Free energy of a mixed-spin Heisenberg cluster of seven sites

Quantum spins a, b, c, d, g of size 1/2 and e, f of size 5/2 have H = ΣJ S·S′ = a·c + a·e + a·f + b·e + b·f + b·g + c·e + c·f + d·e + d·f. With ħ and Boltzmann's constant 1, bound F = −T ln Z at T = 2.

Bounds are rounded outwards (lower ones down, upper ones up), and the gaps between them come from the printed numbers.

There are 2⁵ × 6² = 1152 states. With X = S(S + 1) = 3/4 and 35/4, the means mₙ of Hⁿ over them are m₁ = 0, m₂ = ΣJ²XX′/3 = (2×(3/4)² + 8×(3/4)×(35/4))/3 = 143/8 and, with two triangles, ace and acf, m₃ = (2/3)ΣΠ(JX) − ΣJ³XX′/6 = (2/3)(2×315/64) − (429/8)/6 = −19/8. Exact integer traces give the next ones as 24929/24, −20035/32, 35053339/384, −69578621/512.

Adding angular momenta, c·(a + e + f) ≥ −13/4, a·(e + f) ≥ −3, b·(e + f + g) ≥ −13/4 and d·(e + f) ≥ −3, so H ≥ −25/2. Parallel spins give the ceiling 21/2.

Z/1152 is the mean over the spectrum of φ(x) = exp(−(1/2)x), whose derivatives alternate in sign. A Gauss, Radau or Lobatto rule replaces the spectrum by a few weighted nodes with the same first K moments. It fixes none, one or both of those two ends as nodes, and the others are the roots of an orthogonal polynomial. By Hermite's remainder it overestimates Z if it has a node at −25/2, and otherwise underestimates it.
K = 2: Radau gives (143/1393) φ(−25/2) + 0.8973 φ(143/100) ≈ 53.18 + 0.44, so F ≥ −22.063.
   Radau gives (882/1025) φ(−143/84) + (143/1025) φ(21/2) ≈ 2.016 + 0.001, so F ≤ −15.501.
K = 3: Lobatto gives 0.05266 φ(−25/2) + 0.8605 φ(−267/907) + 0.08682 φ(21/2) ≈ 27.28 + 1.00 + 0.0005, so F ≥ −20.783.
   Gauss, from the roots of 1144x² + 152x − 20449, gives 0.4921 φ(−4.295) + 0.5079 φ(4.162) ≈ 4.214 + 0.063, so F ≤ −17.005.
K = 4: Radau, from the roots of x² − 3.54423x − 12.6168, gives 0.027979 φ(−25/2) + 0.65893 φ(−2.1974) + 0.3131 φ(5.742) ≈ 14.493 + 1.977 + 0.018, so F ≥ −19.704.
   Radau, from the roots of x² + 4.63619x − 10.2086, gives 0.26430 φ(−6.2655) + 0.68415 φ(1.629) + 0.051549 φ(21/2) ≈ 6.062 + 0.303 + 0.0003, so F ≤ −17.800.
K = 5: Lobatto, from the roots of x² + 1.0572x − 11.262, gives 0.0174583 φ(−25/2) + 0.4267 φ(−3.926) + 0.5167 φ(2.869) + 0.03917 φ(21/2) ≈ 9.044 + 3.038 + 0.123 + 0.0002, so F ≥ −19.103.
   Gauss, from the roots of x³ + 0.61990x² − 58.027x − 8.7057, gives 0.14258 φ(−7.8608) + 0.69176 φ(−0.1498) + 0.1657 φ(7.391) ≈ 7.261 + 0.746 + 0.004, so F ≤ −18.260.
K = 6: Radau, from the roots of x³ − 4.4939x² − 39.903x + 55.813, gives 0.0128003 φ(−25/2) + 0.28127 φ(−5.2134) + 0.60401 φ(1.2686) + 0.1019 φ(8.439) ≈ 6.6307 + 3.8124 + 0.3203 + 0.0015, so F ≥ −18.852.
   Radau, from the roots of x³ + 7.194x² − 27.55x − 75.82, gives 0.073520 φ(−9.2821) + 0.5435 φ(−1.999) + 0.3512 φ(4.087) + 0.03178 φ(21/2) ≈ 7.621 + 1.477 + 0.046 + 0.0002, so F ≤ −18.524.

Twenty traces took 0.5 s. Gaps are relative to −T ln 1152 − F, which is 4.58 at the last row's midpoint, and some odd K are skipped.
K | F ≥ | F ≤ | gap
6 | −18.852 | −18.524 | 7.2%
7 | −18.730 | −18.618 | 2.4%
8 | −18.698 | −18.663 | 0.76%
9 | −18.6847 | −18.6753 | 0.21%
10 | −18.6805 | −18.6781 | 0.052%
12 | −18.67903 | −18.67891 | 0.0026%
14 | −18.6789592 | −18.6789554 | 8.3×10⁻⁵%
For the lower bound at K = 6, the bond-by-bond floor −31/2 gives −19.203, and the floor −11.99 from a certified diagonalization gives −18.802.

The susceptibility has χT = tr M²e^(−H/T)/Z, with M = ΣSᶻ. The same rules bound that trace, on the spectrum weighted by M², and it is divided by the opposite bound on Z. The mean of M² over all states is ΣX/3 = 85/12, that of M²H is (2/9)ΣJXX′ = 143/12, and higher powers of H give 48329/288, 64769/96, 3086135/288, 1751493/32. With K = 12:
T | F ≥ | F ≤ | χT ≥ | χT ≤
8 | −57.524 | −57.523 | 5.891 | 5.892
4 | −30.495 | −30.494 | 5.173 | 5.174
2 | −18.680 | −18.678 | 4.518 | 4.520
1 | −14.61 | −14.58 | 4.32 | 4.47
1/2 | −13.29 | −13.10 | 3.35 | 6.83